Is there a gap in a qutrit chain with the moves 01 ↔ 11, 10 ↔ 20 and 12 ↔ 22?

Each site of an infinite chain has the states |0⟩, |1⟩, |2⟩, and H = Σhᵢ, where hᵢ acts on 2 consecutive sites as 3P₁ + 3P₂ + P₃ + 2P₄, with orthogonal projectors on
P₁: |01⟩ + |11⟩
P₂: 3|10⟩ − 2|20⟩
P₃: 2|12⟩ − 3|22⟩
P₄: |21⟩
Bound Δ, the infimum of the positive spectrum over all finite defects and domain walls between zero-energy states.

All bounds are rounded outwards (lower ones down, upper ones up). The percentage width comes from the printed bounds, as does the percentage after “at least”, which is rounded down.

Up to period 3, the repeating pattern on which no term acts is 0.

Upper bounds. H maps a finite defect in such patterns only to other shapes and positions of it, and any positive level among these is at least Δ. A search of hundreds of defects for low levels gave this example:
- …000 10021 000… reaches more than 1000 shapes. Keeping 3, 10, 40, 200, 1000 of them, always adding the narrowest neighbour (widths up to 5, 5, 5, 6, 7), and minimizing ⟨H²⟩/⟨H⟩, which ignores zero modes, gives Δ ≤ 4.91, 1.52, 0.217, 0.1832, 0.1795.

On 3 sites, h₁+h₂ splits the strings on which it acts into connected classes:
001 011 101 111 201 211: [[39,39,0,0,0,0], [39,78,0,39,0,0], [0,0,93,39,−36,0], [0,39,39,78,0,0], [0,0,−36,0,63,39], [0,0,0,0,39,91]]/26, characteristic polynomial 104x⁶ − 1768x⁵ + 11232x⁴ − 32760x³ + 43065x² − 21141x + 2187, eigenvalues 0.139, 0.775, 1.97, 3.69, …
010 020 110 120 210 220: [[93,−36,39,0,0,0], [−36,24,0,0,0,0], [39,0,93,−36,0,0], [0,0,−36,32,0,−12], [0,0,0,0,106,−36], [0,0,0,−12,−36,42]]/26, eigenvalues 0.0356, 0.483, 1.20, 3.06, …
012 022 112 122 212 222: [[47,−12,39,0,0,0], [−12,18,0,0,0,0], [39,0,47,−12,0,0], [0,0,−12,26,0,−12], [0,0,0,0,60,−12], [0,0,0,−12,−12,36]]/26, eigenvalues 0.0185, 0.605, 0.921, 1.54, …
021: 2
100 200 (and 1 more with this spectrum): [[27,−18], [−18,12]]/13, eigenvalues 0, 3
121 221: [[30,−6], [−6,35]]/13, eigenvalues 2, 3

Lower bounds. Let εₘ be the least nonzero level of m consecutive terms with open ends. Terms more than 1 apart commute, so their products are ≥ 0, and ‖h‖ ≤ 3. Squaring the block and adding its translates, as Knabe did, then gives Δ ≥ (mεₘ − 3)/(m − 1), which no length below makes positive. More flexibly, a semidefinite program makes Σᵢⱼhᵢhⱼ/(m − |i − j|) − γΣhᵢ/m + Y⊗1 − 1⊗Y ≥ 0 on the block, where Y acts on the excited states of m − 1 terms, within each class of strings that they connect. Over all translates Y cancels and only distant products are missing, so H² ≥ γH and Δ ≥ γ.
m | largest matrix | εₘ ≥ | in the class of | unknowns in Y | γ | seconds
2 | 6 | 0.0185 | 012 | 4 | fails (≈ −2.3) | 0.02
3 | 18 | 0.0355 | 0100 | 69 | fails (≈ −0.0051) | 0.03
4 | 54 | 0.0355 | 01000 | 582 | 0.161 | 0.2
5 | 162 | 0.0355 | 010000 | 5037 | 0.1758 | 21

What mattered at m = 4. Each version of that inequality is limited by a worst block state (uncertified), whose products at distance 0, 1, … add up to about the best γ, in units of its energy. With Y = 0 it has 60, 40, ≈0, ≈0% of its energy on successive terms (averaged over degenerate states), whereas Y forces equal shares.
version | % of its energy in the leading parts of h | products by distance | γ
Y = 0 | P₂: 40, P₄: 29, P₃: 21, P₁: 10 | 2.291, −2.970, ≈0, ≈0 | none
no products beyond distance 1 | P₁: 70, P₂: 18, P₄: 6, P₃: 6 | 2.824, −3.287 | none
full | P₁: 71, P₂: 21, P₄: 5, P₃: 3 | 2.886, −3.069, 0.324, 0.019 | 0.161

So 0.1758 ≤ Δ ≤ 0.1795, a width of 2.1% of the upper bound. The level ε₅ ≤ 0.0356, with 66, 34, ≈0, ≈0, ≈0% of its energy on successive terms (averaged over its degenerate states), lies at least 79% below Δ: the ends put it inside the bulk gap.